Moment hierarchy for the spin-1 Heisenberg model on the square-octagon lattice, J = (−0.5, 1)

Spins 1 sit on the infinite square-octagon lattice (4.8²). Its 2D cell has four sites (A1 to A4), and A4(0,−1) is A4 shifted by (0,−1) cells. Each cell's six bonds form two symmetry classes:
class 1, J₁ = −0.5: A1–A2, A1–A3, A2–A4, A3–A4 (making squares)
class 2, J₂ = 1: A1–A4(0,−1), A2–A3(1,0) (making dimers)
H = Σ J Sᵢ·Sⱼ counts each bond once, with ħ = 1. Bound the ground-state energy per site, e.

Bounds and proved ranges are rounded outwards (lower ends down, upper ends up), and a tiny safety margin can shift even round values. Gaps and percentages come from the printed numbers.

Let c₁, c₂ be the means of ⟨S·S⟩ over each class. Then e = −0.5 c₁ + 0.5 c₂. Adding angular momenta shows −c₁ ≥ −1 on a bond and c₂ ≥ −2 on a bond. Multiplying by 0.5 and 0.5 and summing gives e ≥ −1.5000.

Any state bounds e from above. These repeat a unit along the given cell vectors, perhaps with commuting or disjoint gates on top, so that interval arithmetic can evaluate them on the infinite lattice.
optimized unit | repeated by | e ≤
eight unentangled spins | (1,1) (1,−1) | −1 + 10⁻⁶
eight spins with 12 commuting gates exp(−iθSᶻSᶻ), one a bond, in local axes | (1,1) (1,−1) | −1.1552
two 8-site clusters | (2,−2) (1,1) | −1.1776
two 8-site clusters joined by two 3-site and one 2-site gate | (2,0) (0,2) | −1.1788

The matrix ⟨P†Q⟩ over any list of operators is positive semidefinite in every state. A ground state averaged over symmetries keeps its energy, so entries can be equated under translations and 8 point operations, and many vanish or coincide by spin symmetries and time reversal. Optimizing over the remaining entries, or moments, is a semidefinite program, whose dual certificate is verified in interval arithmetic. The list is centred on A1, with 1 included, and reach is the sum of an operator's sites' distances from the centre, in bonds. For example, with A1, A2, A4(0,−1) as sites 0 to 2, the matrix's real part, summed over components, includes
P \ Q | S₀ | S₁ | S₂ | iS₀×S₁ | iS₀×S₂
S₀ | 2 | c₁ | c₂ | −c₁ | −c₂
S₁ | c₁ | 2 | ⟨S₁·S₂⟩ | c₁ | 0
S₂ | c₂ | ⟨S₁·S₂⟩ | 2 | 0 | c₂
iS₀×S₁ | −c₁ | c₁ | 0 | 4 − c₁ − ⟨(S₀·S₁)²⟩ | 2⟨S₁·S₂⟩ − Re⟨(S₀·S₁)(S₀·S₂)⟩
iS₀×S₂ | −c₂ | 0 | c₂ | 2⟨S₁·S₂⟩ − Re⟨(S₀·S₁)(S₀·S₂)⟩ | 4 − c₂ − ⟨(S₀·S₂)²⟩

rung | operators added (how many) | moments | e ≥ | relative gap to −1.1788 | uncertified c₁, c₂ | seconds
1 | Sᵢ to reach 1 (4) | 4 | −2.0001 | 70% | 2.00, −2.00 | <0.1
2 | Sᵢ to reach 8 (97) | 128 | −2.0001 | 70% | 2.00, −2.00 | <0.1
3 | Sᵢ·Sⱼ on bonds to reach 9 (51) | 218 | −2.0001 | 70% | 2.00, −2.00 | 0.1
4 | Sᵢ×Sⱼ on bonds to reach 9 (51) | 389 | −1.2467 | 5.8% | 0.82, −1.67 | 0.5
5 | rank-2 SᵢSⱼ on bonds to reach 9 (51) | 389 | −1.2467 | 5.8% | 0.82, −1.67 | 0.6
6 | products of spins two steps apart to reach 4 (60) | 840 | −1.2187 | 3.4% | 0.78, −1.66 | 2
7 | three-spin products to reach 4 (40) | 1398 | −1.2108 | 2.7% | 0.77, −1.65 | 3
8 | Sᵢ·Sⱼ on bonds to reach 15 (129); Sᵢ×Sⱼ on bonds to reach 15 (129); rank-2 SᵢSⱼ on bonds to reach 15 (129); products of spins two steps apart to reach 12 (420); three-spin products to reach 10 (192) | 5890 | −1.2085 | 2.5% | 0.77, −1.65 | 150
Rank 2 is the symmetric traceless part of the tensor product, and pairs two steps apart get all three products. Three-spin products live on connected triples, as Sᵢ(Sⱼ·Sₖ) and Sᵢ·(Sⱼ×Sₖ). The levels of a bond require −c₁ ≥ −1, but rungs 1, 2 and 3 have −2.00, −2.00 and −2.00. Rung 4 has −0.82. Here and below, a list inherits the bound of any list that it contains, where that is higher than its own solve gave.

Starting from rung 7's −1.2108, each group of operators is either dropped or extended by one shell, and the extensions' gains were used to choose rung 8:
operators | e ≥ if dropped | next reach (how many) | moments | e ≥ if extended
Sᵢ | −1.2355 | not run | – | –
Sᵢ·Sⱼ on bonds | −1.2164 | 11 (72) | 1478 | −1.2108
Sᵢ×Sⱼ on bonds | −1.2470 | 11 (72) | 1557 | −1.2105
rank-2 SᵢSⱼ on bonds | −1.2108 | 11 (72) | 1637 | −1.2108
products of spins two steps apart | −1.2225 | 6 (120) | 1687 | −1.2103
three-spin products | −1.2187 | 5 (52) | 1531 | −1.2107
Dropping Sᵢ×Sⱼ on bonds costs most, 0.0362 or 113% of that rung's gap. Of the extensions that were run, that of products of spins two steps apart gains most, 0.0005 or 1.6% of that rung's gap.

Rung 8 raises the −1.5000 worked out above to −1.2085, with a separate certificate that isn't printed. So −1.2085 ≤ e ≤ −1.1788, which is 0.1788 to 0.2085 below the unentangled state's −1. Quantum Monte Carlo on 1024 sites at temperature 1/20 gives an uncertified −1.1941 ± 0.0002, 48% of the way from the lower bound to the upper. Minimizing and maximizing a mean under rung 7 and e ≤ −1.1788 bounds it too.
symmetry-averaged mean | rung 8, uncertified | best trial state | proved range
c₁ | 0.770 | 0.765 | 0.522 to 0.928
c₂ | −1.646 | −1.593 | −1.835 to −1.429
S·S on A1–A4 (2 steps) | 0.706 | not run | 0.296 to 0.931
S·S on A1–A2(−1,0) (2 steps) | −0.822 | not run | −1.017 to −0.542
S·S on A1–A1(1,0) (3 steps) | −0.739 | not run | −1.082 to −0.223 (valid, but the solve stopped short)
S·S on A1–A1(0,1) (3 steps) | −0.730 | not run | −1.064 to −0.249
S·S on A1–A4(1,−1) (4 steps) | 0.724 | not run | not run

At other values of J₁, rung 7 and a state with commuting gates, its repeating unit and angles chosen afresh for each row, give these bounds, beside the rung's uncertified means:
J₁ | e ≥ | e ≤ | relative gap | c₁ | c₂ | S·S on A1–A4
−1.1 | −1.7356 | −1.6907 | 2.7% | 0.93 | −1.43 | 0.91
−0.9 | −1.5520 | −1.5056 | 3.1% | 0.90 | −1.48 | 0.87
−0.7 | −1.3752 | −1.3260 | 3.7% | 0.86 | −1.55 | 0.82
−0.3 | −1.0746 | −0.9989 | 7.6% | 0.55 | −1.82 | 0.45
−0.1 | −1.0068 | −0.8651 | 16% | 0.14 | −1.99 | 0.04
0.3 | −1.0990 | −1.0202 | 7.7% | −0.76 | −1.74 | 0.54